Ge–H stretches of diiodogermane with 3 quanta

In diiodogermane (SMILES [I][GeH2][I]), take 2 Ge–H bonds that share their Ge atom, and no other motion. With Δrᵢ a bond's extension and Morse parameters a = 1.47 Å⁻¹, let xᵢ = aᵢΔrᵢ ∈ ℝ, pᵢ = −i∂/∂xᵢ and yᵢ = 1 − exp(−xᵢ). Masses, angles and B3LYP/def2-SVP force constants, rounded, give in cm⁻¹

H = 36.6(p₁² + p₂²) − 0.39p₁p₂ + 31400(y₁² + y₂²) − 280y₁y₂.

With eigenvalues E₀ ≤ E₁ ≤ … counted by multiplicity, enclose the cluster E₆ to E₉, in which the bonds share 3 quanta. All claims are about this model, not about experiment.

Bounds, including derived ones and the highest Ritz value, are rounded outwards (lower ones down, upper ones up), and the fraction paid for each cross term is rounded up. Percentages come from the printed numbers.

Uncoupled, the Morse levels are 2144.052(v + ½) − 36.6(v + ½)². In products of those states the cluster's diagonal energies are 8118.1 for |30⟩, |03⟩; 8263.9 for |21⟩, |12⟩. Moving one quantum gives elements such as ⟨30|H|21⟩ = −16.3 and ⟨21|H|12⟩ = −18.9; for harmonic bonds 1 and 2 with a single quantum it would be −0.195·29.29 − 140/29.29 = −10.5, where 29.29 is √(31400/36.6). The eigenvalues of this block are the usual local-mode estimate, and are not bounds.

To count levels, pay for each cross term out of its two squares (2|ab| ≤ a² + b²). That leaves 0.994 of the pᵢ² terms and 0.995 of the yᵢ² terms, so H is at least a sum of Morse oscillators with levels 2132.260(v + ½) − 36.3804(v + ½)². It gives E₆ ≥ 8074.2, which is 41.7 too low. But it has just 10 states with at most 3 quanta, and the lowest of the others, |04⟩, proves E₁₀ ≥ 9915.5.

That is 1631 above the highest Ritz value in those 10 products, 8284.25, so Temple's inequality, with that Ritz vector's variance, gives E₉ ≥ 8284.19. For the other levels it would divide by spacings inside the cluster. Lehmann's method needs only the outer gap: if (H − λ)(H − 9915.5) is negative on a j-dimensional space, then E_(10−j) > λ. The table gives the distance between Lehmann's and Ritz's bounds before rounding (but with their floating-point margins), for three levels and for the widest in the cluster, which is also given relative to the cluster's spread of 168.

quanta in the basis | functions | E₀ | E₆ | E₉ | widest | widest/spread | time
≤ 3 | 10 | 5.4×10⁻⁷ | 0.017 | 0.044 | 0.047 | 0.028% | 20 ms
≤ 5 | 21 | 4.1×10⁻⁸ | 0.00023 | 0.00035 | 0.00078 | 0.00046% | 30 ms
≤ 7 | 36 | 4.7×10⁻⁸ | 4.0×10⁻⁶ | 5.7×10⁻⁶ | 1.1×10⁻⁵ | 6.5×10⁻⁶% | 30 ms
≤ 9 | 55 | 6.6×10⁻⁸ | 1.1×10⁻⁷ | 1.9×10⁻⁷ | 2.8×10⁻⁷ | 1.7×10⁻⁷% | 40 ms

The best enclosures are 2125.67008 ≤ E₀ ≤ 2125.67009 and the following. The last column is the Ritz state's weight on products with all quanta in one bond, uncertified.

level | enclosure | block's eigenvalue | which is | weight
E₆ | [8115.90758, 8115.90759] | 8115.91244 | too high | 0.98
E₇ | [8116.65255, 8116.65256] | 8116.6653 | too high | 0.99
E₈ | [8247.21208, 8247.21209] | 8247.2402 | too high | 0.02
E₉ | [8284.20546, 8284.20547] | 8284.2277 | too high | 0.01

The same calculation encloses the lower clusters. The lowest 2 levels of a cluster span [19.908, 19.909] with 1 quantum, [5.4772, 5.4773] with 2 and [0.74496, 0.74498] with 3. So for these Ge–H bonds the span provably shrinks from 1 to 3 quanta.

Gaps and ratios use the printed bounds unless stated. Intermediate decimals and uncertified values are each rounded from full precision.